Pairing of 31 active electrons in shells on a sphere's surface: quasi-spin bounds

The model keeps six levels (l=0, l=1, l=2, l=3, l=4, l=5) at ε = 0, 1, 3, 6, 10, 15 (in model units), with room for 1, 3, 5, 7, 9, 11 time-reversed pairs. Of the 31 electrons, one in l=3 stays unpaired (seniority 1), and its fixed energy 6 is left out. With p_j pairs in level j, and S₊ = Σ S_j₊ creating a pair in any state,
H = 2 p₂ + 6 p₃ + 12 p₄ + 20 p₅ + 30 p₆ − G S₊S₋, G = 1.
Bound the lowest energy E in this sector.

Bounds are rounded outwards (lower ones down, upper ones up), and the terms that go into them to the safe side. Gaps come from the printed numbers, unless stated otherwise.

Blocking leaves Ω = 1, 3, 5, 6, 9, 11 places for 15 pairs. The levels are quasi-spins 1/2, 3/2, 5/2, 3, 9/2, 11/2, with S_j₊S_j₋ = p_j(Ω_j − p_j + 1). The Fermi sea p = (1, 3, 5, 6, 0, 0) gives E ≤ 108 − 1·(1·1 + 3·1 + 5·1 + 6·1) = 93. The total quasi-spin is ≤ 35/2, so its Casimir gives S₊S₋ ≤ 15·21 = 315 and E ≥ 108 − 1·315 = −207. The state φ that attains 315 fills each level to 3/7, and has energy (3/7)·618 − 315 ≤ −50.1.

Pair vibrations (RPA). Close the lowest four levels, with 15 pairs and energy 108. Let b = S_j₋/√Ω_j above and S_j₊/√Ω_j below. Then b†b is at most the number of excitations and [b, b†] ≤ 1, so Bogoliubov's sum of squares for true bosons, if stable, still bounds H from below. Give the bosons the coupling 0.18, and bound the other 0.82 of G by the Casimir. The modes solve
1/z + 3/(z − 2) + 5/(z − 6) + 6/(z − 12) + 9/(20 − z) + 11/(30 − z) = 1/0.18.
At z = 14.64 the left side is at most 0.0684 + 0.2374 + 0.5788 + 2.2728 + 1.6792 + 0.7162 < 1/0.18, so this chemical potential is stable, and the roots below that are ≤ 0.13, 2.48, 7.04 and 14.64. Their shifts from the closed levels give the zero-point energy, so E ≥ 108 − (0.13 − 0) − (2.48 − 2) − (7.04 − 6) − (14.64 − 12) − 0.82·315 ≥ −154.6.

Cauchy–Schwarz. Here the hole ordering S₊S₋ = S₋S₊ − 5 does better. With weights w = 0.05, 0.09, 0.14, 0.18, 0.25, 0.29 of sum 1, S₋S₊ ≤ Σ S_j₋S_j₊/w_j, so H ≥ Σ f_j(p_j) + 5 with convex f_j:
f₁ = −(1/0.05)(p + 1)(1 − p), increments 20.0
f₂ = 2 p − (1/0.09)(p + 1)(3 − p), increments −9.1, 13.1, 35.3
f₃ = 6 p − (1/0.14)(p + 1)(5 − p), increments −15.4, −1.1, 13.1, 27.4, 41.7
f₄ = 12 p − (1/0.18)(p + 1)(6 − p), increments −10.2, 0.9, 12.0, 23.1, 34.2, 45.3
f₅ = 20 p − (1/0.25)(p + 1)(9 − p), increments −8.0, 0, 8.0, 16.0, …, 56.0
f₆ = 30 p − (1/0.29)(p + 1)(11 − p), increments −1.0, 5.9, 12.8, 19.7, …, 67.9
The 15 smallest increments end at 16.0 (next: 19.7) and give p = (0, 2, 3, 3, 4, 3), so E ≥ −20 − 29.34 − 39.15 − 30.67 − 20 − 20.35 + 5 ≥ −154.6.

Two-level pieces. Write H as a sum of five pieces, each with one step of the spectrum and a share of G, so that E is at least the sum of their minima. With q pairs above level k, a piece is tridiagonal in q, for two quasi-spins that Perron–Frobenius makes maximal.
k | piece | quasi-spins | q | lowest ≥
1 | 2 q − 0.01 S₊S₋ | 1/2, 17 | 14 to 15 | 25.03
2 | 4 q − 0.08 S₊S₋ | 2, 31/2 | 11 to 15 | 23.47
3 | 6 q − 0.22 S₊S₋ | 9/2, 13 | 6 to 15 | −10.47
4 | 8 q − 0.34 S₊S₋ | 15/2, 10 | 0 to 15 | −50.29
5 | 10 q − 0.35 S₊S₋ | 12, 11/2 | 0 to 11 | −77.46
Piece 1 has diagonal (25.05, 27) and off-diagonal −0.01·(√300). Shifted by −25.03, its pivots are 0.0200, 0.47 > 0.
Piece 2 has diagonal (25.2, 28.32, 31.76, 35.52, 39.6) and off-diagonal −0.08·(√960, √1482, √1512, √1020). Shifted by −23.47, its pivots are 1.73, 1.30, 0.986, 2.23, 13 > 0.
Summing all five, E ≥ −89.8.

Barta. No off-diagonal element of H is positive, so E is at least the least local energy Hψ/ψ of any ψ > 0. With the amplitude Π x_j^p_j on each placement of the 15 pairs, Hψ/ψ = Σ 2ε_j p_j − G[15 + (Σ p_j/x_j)(Σ (Ω_j − p_j) x_j)]. For x = 1, 1, 0.935, 0.794, 0.603, 0.483, the five lowest of the 2,616 fillings p and the highest are
(0, 0, 0, 0, 4, 11): 410 − 1·(15 + 29.408·16.454) ≥ −88.9
(0, 0, 0, 0, 5, 10): 400 − 1·(15 + 28.996·16.334) ≥ −88.7
(0, 0, 0, 0, 9, 6): 360 − 1·(15 + 27.348·15.854) ≥ −88.6
(1, 3, 5, 6, 0, 0): 108 − 1·(15 + 16.905·10.74) ≥ −88.6
(0, 0, 0, 0, 6, 9): 390 − 1·(15 + 28.584·16.214) ≥ −88.5
(0, 0, 3, 6, 0, 6): 270 − 1·(15 + 23.188·13.712) ≥ −63.0
So E ≥ −88.9.

The projected BCS state (S₁₊ + 0.95 S₂₊ + 0.84 S₃₊ + 0.7 S₄₊ + 0.55 S₅₊ + 0.42 S₆₊)¹⁵|blocked⟩/15! has a squared norm of about 2738, the t¹⁵ coefficient of (1 + t) (1 + 0.9025 t)³ (1 + 0.7056 t)⁵ (1 + 0.49 t)⁶ (1 + 0.3025 t)⁹ (1 + 0.1764 t)¹¹. It has ⟨p⟩ ≈ 0.680, 1.97, 2.99, 3.03, 3.44, 2.89 and, from unrounded values, Σ 2ε_j⟨p_j⟩ ≤ 213.723 and ⟨S₊S₋⟩ ≥ 289.8395, so E ≤ 213.723 − 1·289.8395 ≤ −76.116. Barta's least and greatest local energies Hψ/ψ for a converged ψ > 0 (2,616 components, 80 ms) give −76.137 ≤ E ≤ −76.136, with ⟨p⟩ ≈ 0.680, 1.96, 2.99, 3.04, 3.46, 2.86. That upper bound is a gain of 169.136 on the sea, of which this projected state misses 0.012%.

The column G = 1 gives the gap from each lower bound above to −76.136, as a share of that gain. The other two use their own gains, and retuned, unrounded bounds.
method | G = 0.25 | G = 1 | G = 4 | time
Casimir | 1716% | 77% | 14% | <1 ms
bosons | 399% | 46% | 9.1% | 0.2 s
Cauchy–Schwarz | 301% | 46% | 28% | 0.1 s
two-level pieces | 312% | 8.1% | 0.36% | 0.2 s
Barta | 296% | 7.5% | 0.35% | 60 ms